Casimir inequalities for the spin-(½, 1, ½) Heisenberg double comb

Each cell n ∈ ℤ has spins aₙ, bₙ and cₙ of lengths ½, 1 and ½ (ħ = 1), and

H = Σₙ [2 bₙ·bₙ₊₁ + 3 (aₙ·bₙ + bₙ·cₙ)].

Bound the ground-state energy per cell, e, in exact rationals by adding angular momenta.

Bounds and percentage ranges are rounded outwards (lower ends down, upper ends up). The gap and percentages come from the printed bounds.

Averaged over n, let x = ⟨bₙ·bₙ₊₁⟩ and y = ⟨aₙ·bₙ + bₙ·cₙ⟩/2, so that e = 2x + 6y. A block here is two groups of spins, with one coupling inside each and one between them. The pairs in a group of total length A add up to [A(A + 1) − Σs(s + 1)]/2, and groups of lengths A ≥ B have a scalar product in [−B(A + 1), AB]. A block's lowest level, averaged over its images under the lattice's symmetries, is a linear inequality on the means, and a linear program combines these.

Single bonds give x ≥ −2 and y ≥ −1, so e ≥ −4 − 6 = −10.

Blocks of three spins:
- b₂·(b₁ + b₃) ≥ −1×(2 + 1), so x ≥ −3/2 (the last optimum had −2).
Then e = 2x + 6y ≥ −3 − 6 = −9. An optimal point is x = −3/2, y = −1.

Blocks of four spins:
- b₁·(a₁ + c₁ + b₂) ≥ −1×(2 + 1), so x + 2y ≥ −3 (was −7/2).
Then e = 2(x + 2y) + 2y ≥ −6 − 2 = −8. An optimal point is x = −1, y = −1. Such blocks of five or six gain nothing in x and y alone.

All two-group blocks of up to six among seven consecutive spins (ordered a₁, b₁, c₁, a₂, …), with 10 unknowns, stay at −8.

From above, take products of blocks in which two groups at full length are coupled to their least total spin. The projection theorem gives the moments, and a bond between blocks has their product. Periods of 1, 2 and 3 cells were searched.
- Single spins, repeated every two cells: point a₁, c₁, b₂ up and b₁, a₂, c₂ down. Then x = −1 and y = −1/2, so e ≤ −5.
- Pairs: nothing lower was found.
- Up to five spins, repeated every cell: couple a₁ + c₁ (spin 1) with b₁ to a singlet, so that, for example, ⟨a₁·b₁⟩ = −1. Then x = 0 and y = −1, so e ≤ −6.

Numerically, locally translation-invariant density matrices on 9 spins certify e ≥ −7.027 (0.6 s for the best cluster tried), and a matrix-product state of bond dimension 32 certifies e ≤ −6.897 (0.9 s). The gap between the rational bounds −8 and −6 is 2.00, about 29% of |e| ≈ 6.897. By the numerical bounds, the rational lower bound's own error is 48 to 56% of that gap.

The matrix-product state has x = −0.835 and y = −0.871 (uncertified). Its excess over −8 is the sum of each inequality's slack times its multiplier:

inequality | slack | multiplier | product
x + 2y ≥ −3 | 0.423 | 2 | 0.846
y ≥ −1 | 0.129 | 2 | 0.258

These products, from the rounded means, add up to 1.104.

With coupling J on the y bonds, e = 2x + 2Jy. Other blocks then matter too:
- b₂·(b₁ + a₂ + b₃) ≥ −1×(5/2 + 1), so 2x + y ≥ −7/2.
- b₂·(b₁ + a₂ + c₂ + b₃) ≥ −1×(3 + 1), so x + y ≥ −2.

J | optimal x, y | e ≥
0 to 1 | −3/2, −1/2 | −3 − J
1 to 8 | −1, −1 | −2 − 2J